Gap between bands 1 and 2 in the continuum model of graphene twisted by 1.1°, with a sublattice mass

Write wave vectors in the basis of two unit moiré reciprocal vectors, the second 60° anticlockwise of the first, so that G has integer entries and K = (1/3, 1/3). In one valley and in meV, layer 1 has 330 σ·p + 30 σz with p = k + G + K, and layer 2 has 330 σ·p with p = k + G − K. Tunnelling from 2 to 1 is T = Σ (120 σ·n) exp(iq·r), over q = (−1/3, −1/3), (2/3, −1/3), (−1/3, 2/3), where n is q's direction turned anticlockwise by 90°. Number the bands in order as …, −1, 1, …, continuing from the bare cones. Bound Δ = min E₂(k) − max E₁(k).

Bounds, including those on ‖W‖ and |k| below, are rounded outwards (lower ones down, upper ones up). Percentages and bounds on Δ come from the printed numbers.

T has two off-diagonal entries, each 120 times a sum of three phases. So W, which is all of H but the kinetic term, has ‖W‖ ≤ 3×120 + 30 = 390.

H has no lowest level, so a truncated matrix A gives no bound by itself. In the window |E| < 170, and for |k| ≤ 0.578, an omitted wave keeps a margin d = 330(|G ± K| − 0.578) − 390 − 170. If every d is positive, the omitted block of H − E has an inverse between ±1/d, even while W is being switched on. So by the Schur complement, with N states kept, bands 1 and 2 lie between levels N/2 + 1 and N/2 + 2 of A − R and the same levels of A + R, where R = Σ W|p⟩⟨p|W/d over the omitted states. A bound counts only if it falls inside the window. Where a coarse search puts the edges:

states | least d | E₁ at Γ, in A | certified | E₂ at Γ, in A | certified
24 | 330(√(7/3) − 0.578) − 560 ≈ −247 | 18.16 | no bound | 101.85 | no bound
48 | 330(√(13/3) − 0.578) − 560 ≈ −64 | 18.25 | no bound | 101.29 | no bound
108 | 330(√(25/3) − 0.578) − 560 ≈ 202 | 18.157 | [18.156, 18.158] | 101.412 | [101.411, 101.414]

In A, E₁ is too high with 48 states, and E₂ is too low with 48 states and too high with 24 states. Threefold rotations leave 1/3 of the zone, a polygon with corners Γ = (0, 0), M′ = (1/2, −1/2), M = (0, 1/2), K′ = (2/3, −1/3) and K = (1/3, 1/3).

k | bare cones | E₁ | E₂
Γ | 191, 191 | [18.1, 18.2] | [101.4, 101.5]
M′ | 95, 95 | [15.4, 15.5] | [135.7, 135.8]
K | 0, 191 | [14.7, 14.8] | [147.7, 147.9]
K′ | 0, 191 | [15.0, 15.1] | [146.5, 146.7]

A is affine in k. On a triangle, the top Ritz value of A + R in the centre's states up to band 1 is convex, and so greatest at a corner. Six triangles give E₁ ≤ 44.7:

corners | top Ritz value there
Γ, M, (1/6, 1/6) | 39.2, 32.4, 19.0
Γ, (1/3, −1/6), K | 39.2, 27.6, 44.7
Γ, M′, (1/3, −1/6) | 39.3, 32.5, 19.0
(1/6, 1/6), M, K | 22.8, 22.2, 21.2
(1/3, −1/6), M′, K′ | 22.9, 22.3, 21.7
(1/3, −1/6), K′, K | 25.4, 30.3, 42.5

For E₂, add to A − R a large multiple of the projector on the centre's states up to band 1. By its rank, the least eigenvalue is still at most the level that bounds E₂. That is concave, and so least at a corner. Six triangles give E₂ ≥ 78.3:

corners | least eigenvalue there
Γ, M, (1/6, 1/6) | 78.3, 123.2, 119.7
Γ, (1/3, −1/6), K | 78.3, 108.7, 123.9
Γ, M′, (1/3, −1/6) | 78.4, 123.2, 118.8
(1/6, 1/6), M, K | 117.5, 128.7, 143.7
(1/3, −1/6), M′, K′ | 116.6, 128.7, 142.4
(1/3, −1/6), K′, K | 113.1, 134.3, 120.3

Conversely, E₁ ≥ 18.1561 at Γ and E₂ ≤ 101.4091 at about (0.004, −0.004), found by the bisection below, so Δ ≤ 83.2530. The slack is the distance to that, as a share of its size. Now bisect the worst cell repeatedly, each half keeping its parent's bound if that is better.

triangles | max E₁ ≤ | min E₂ ≥ | Δ ≥ | slack | time
6 + 6 | 44.7 | 78.3 | 33.6 | 60% | 0.3 s
24 + 24 | 23.0 | 100.7 | 77.7 | 6.7% | 1.3 s
100 + 100 | 18.36 | 101.40 | 83.04 | 0.26% | 5.6 s
400 + 100 | 18.1580 | 101.4068 | 83.2488 | 0.0050% | 14 s

So 83.2488 ≤ Δ ≤ 83.2530 meV. Discarding the cells whose bounds rule them out puts the maximum within 0.017 of Γ and the minimum within 0.038 of (0.004, −0.004), up to symmetry.